An electron in a layer with a Coulomb-like wall potential and an electric field: hypervirial bounds

In effective atomic units, H = −½ d²/dz² − 1/z + ½z acts in the 1D continuum region 0 < z < 3, with ψ = 0 on both walls. The electric force is 0.5, towards the left wall. Use moments of the density to locate E, the second level, and its force on the wall at z = R = 3, meaning −∂E/∂R at fixed potential.

Bounds, including intermediate ones, are rounded outwards (lower ones down, upper ones up). Gaps come from the printed numbers.

With z = 3x and e = 18E, u = ψ obeys −u″ + Qu = eu, where Q = −6/x + 27x. Let ∫u² dx = 1 and w = u′(1)². For g(0) = 0, the commutator with g∂ + ∂g gives ⟨Dg⟩ = g(1)w, where Dg = ½g‴ + 2(e − Q)g′ − Q′g. So
  g = x: w = 2e + 6⟨1/x⟩ − 81⟨x⟩
  g = x²: w = 4e⟨x⟩ + 18 − 135⟨x²⟩
  g = x³: w = 6e⟨x²⟩ + 3 + 30⟨x⟩ − 189⟨x³⟩
  g = x⁴: w = 8e⟨x³⟩ + 12⟨x⟩ + 42⟨x²⟩ − 243⟨x⁴⟩
  g = x⁵: w = 10e⟨x⁴⟩ + 30⟨x²⟩ + 54⟨x³⟩ − 297⟨x⁵⟩
  g = x⁶: w = 12e⟨x⁵⟩ + 60⟨x³⟩ + 66⟨x⁴⟩ − 351⟨x⁶⟩
  g = x⁷: w = 14e⟨x⁶⟩ + 105⟨x⁴⟩ + 78⟨x⁵⟩ − 405⟨x⁷⟩
  g = x⁸: w = 16e⟨x⁷⟩ + 168⟨x⁵⟩ + 90⟨x⁶⟩ − 459⟨x⁸⟩
If Dg > 0 inside and g(1) ≤ 0, the two sides have opposite signs, so no level has that e. Dg is linear in e, so checking two energies excludes all between. The windows below are placed knowing the levels, from local-energy bounds.

g = −12x² + 83x³ − 218x⁴ + 280x⁵ − 179x⁶ + 46x⁷ has g(1) = 0 and
  x·Dg = e(−48x² + 498x³ − 1744x⁴ + 2800x⁵ − 2148x⁶ + 644x⁷) + 33x − 126x² + 864x³ − 11307x⁴ + 45990x⁵ − 79572x⁶ + 62829x⁷ − 18630x⁸.
At e = 12 that is 33x − 702x² + 6840x³ − 32235x⁴ + 79590x⁵ − 105348x⁶ + 70557x⁷ − 18630x⁸, which stays above 0.63x on 0 < x < 1, coming closest near x = 0.42.
At e = 14 that is 33x − 798x² + 7836x³ − 35723x⁴ + 85190x⁵ − 109644x⁶ + 71845x⁷ − 18630x⁸, which stays above 2.4x on 0 < x < 1, coming closest near x = 0.46.
This excludes 12 ≤ e ≤ 14.

g = x − 38x² + 245x³ − 634x⁴ + 797x⁵ − 490x⁶ + 119x⁷ has g(1) = 0 and
  x·Dg = e(2x − 152x² + 1470x³ − 5072x⁴ + 7970x⁵ − 5880x⁶ + 1666x⁷) + 6 + 51x − 339x² + 2412x³ − 32667x⁴ + 134217x⁵ − 227427x⁶ + 171990x⁷ − 48195x⁸.
At e = 20 that is 6 + 91x − 3379x² + 31812x³ − 134107x⁴ + 293617x⁵ − 345027x⁶ + 205310x⁷ − 48195x⁸, which stays above 1.3 on 0 < x < 1, coming closest near x = 0.47.
At e = 25 that is 6 + 101x − 4139x² + 39162x³ − 159467x⁴ + 333467x⁵ − 374427x⁶ + 213640x⁷ − 48195x⁸, which stays above 0.29 on 0 < x < 1, coming closest near x = 0.56.
This excludes 20 ≤ e ≤ 25.

g = −10x² + 63x³ + 75x⁴ − 1563x⁵ + 5288x⁶ − 8666x⁷ + 7738x⁸ − 3626x⁹ + 701x¹⁰ has g(1) = 0 and
  x·Dg = e(−40x² + 378x³ + 600x⁴ − 15630x⁵ + 63456x⁶ − 121324x⁷ + 123808x⁸ − 65268x⁹ + 14020x¹⁰) + 9x + 2790x² − 42390x³ + 220971x⁴ − 579147x⁵ + 1088247x⁶ − 2073420x⁷ + 3392238x⁸ − 3471828x⁹ + 1860138x¹⁰ − 397467x¹¹.
At e = 48 that is 9x + 870x² − 24246x³ + 249771x⁴ − 1329387x⁵ + 4134135x⁶ − 7896972x⁷ + 9335022x⁸ − 6604692x⁹ + 2533098x¹⁰ − 397467x¹¹, which stays above 0.28x on 0 < x < 1, coming closest near x = 0.71.
At e = 53 that is 9x + 670x² − 22356x³ + 252771x⁴ − 1407537x⁵ + 4451415x⁶ − 8503592x⁷ + 9954062x⁸ − 6931032x⁹ + 2603198x¹⁰ − 397467x¹¹, which stays above 0.94x on 0 < x < 1, coming closest near x = 0.11.
This excludes 48 ≤ e ≤ 53.

Local-energy bounds show that the second level is the only one between e = 25 and 48, with the next Δ ≈ 47.0 higher. For each degree of g, linear programs extend chains of excluded windows inwards from those two values until the steps become small, each aimed part of the way to the known level and checked exactly. On what is left, any g with g(1) = 1 puts w between the extremes of Dg.
degree | new windows | e ≥ | e ≤ | gap/Δ | w ≥ | w ≤ | seconds
4 | 0 | 25 | 48 | 0.49 | 20 | 79 | 0.06
6 | 0 | 25 | 48 | 0.49 | 26 | 75 | 0.08
8 | 2 | 26 | 48 | 0.47 | 29 | 74 | 0.1
10 | 9 | 33.1 | 39.3 | 0.13 | 42 | 55 | 0.4
12 | 8 | 33.6 | 36.8 | 0.068 | 43.2 | 49.7 | 0.4
14 | 17 | 33.8 | 35.2 | 0.030 | 43.7 | 46.3 | 0.7
16 | 11 | 34.04 | 34.86 | 0.017 | 43.9 | 45.7 | 0.6
The best of these give 1.891 ≤ E ≤ 1.937, and the force w/(2R³) = w/54 lies between 0.812 and 0.847.

The eigenfunction has e ≈ 34.30, ⟨1/x⟩ ≈ 3.177, ⟨x⟩ ≈ 0.5323 and ⟨x²⟩ ≈ 0.3444 (uncertified), so the first relation reads w ≈ 68.60 + 19.06 − 43.12 ≈ 44.5.